Onsager's bound for 62 ions in an anisotropic harmonic trap

62 classical point ions move in three dimensions: 50 of kind A (charge q = 1) and 12 of kind B (charge q = 6). A pair at distance r has the energy qq′/r, and the trap gives each particle q(x² + 4y² + 4z²)/2. Enclose the lowest energy E₀.

Bounds are rounded outwards (lower ones down, upper ones up), and the balanced spring constants down. Gaps come from the printed bounds, and shares of the gap are rounded so that they add up.

Onsager's idea is to smear each charge over a ball of radius a. By Newton's theorem that can only lower the repulsions, and it adds the self-energy 3q²/(5a). The result is a charged fluid, whose energy is convex in its density, so it can't lie below the fluid's equilibrium.

The fluid. A uniform ellipsoid with charge Q = 122 cancels the trap if its semi-axes have the product 3Q/9 = 122/3 and its depolarizing factors are 1/9, 4/9 and 4/9. The semi-axes X, Y, Z = 7.06833, 2.39862, 2.39862 balance spring constants of 0.99999, 3.99998, 3.99998, just below the true ones, which keeps the bound valid. Its energy is 0.9Q² R_F(X², Y², Z²) = 13395.6 × 0.2622627 ≈ 3513.166, with Carlson's elliptic integral.

Smearing also raises a particle's trap energy by (9/10)qa². The two costs are least at a³ = (1/3)q, when the ball has the fluid's density, and then total 0.9q²/a. The table uses the unrounded a.
kind | a | cost each | cost in all
A | 0.6934 | 1.29802 | 64.901
B | 1.2599 | 25.7159 | 308.591
Subtracting 373.492 gives E₀ ≥ 3139.67.

The best of 300 numerical descents gives 3139.67 ≤ E₀ ≤ 3143.43. Smearing adds 27.67 to each of its second moments Σqx², which the table compares with the fluid's.
axis | fluid's edge | farthest particle | fluid's moment | crystal's | smeared crystal's
x | 7.07 | 5.78 | 1219 | 1192 | 1220
y | 2.40 | 1.96 | 140.4 | 113.3 | 141.0
z | 2.40 | 1.90 | 140.4 | 112.5 | 140.2

Overlapping balls account for 12.6% of the gap (uncertified, from unrounded values): 74 AA pairs within 1.39, the closest at 1.08 (2.2%); 105 AB pairs within 1.95, the closest at 1.57 (8.4%) and 16 BB pairs within 2.52, the closest at 2.19 (2.0%). The rest is the smeared crystal's energy above the fluid's. Relative to the correlation energy, 369.7, by which the crystal undercuts the 3513.166 of the fluid, the gap is 1.0%. Other shapes, each at its best size, do no better:
smearing | lower bound | gap
hollow spheres | 3121.0 | 6.1%
Gaussian clouds | 3127.0 | 4.4%
balls of one radius, 1.096 | 3117.4 | 7.0%

By the virial theorem the trap holds a third of E₀, so in any ground state its energy is between 1046.55 and 1047.81.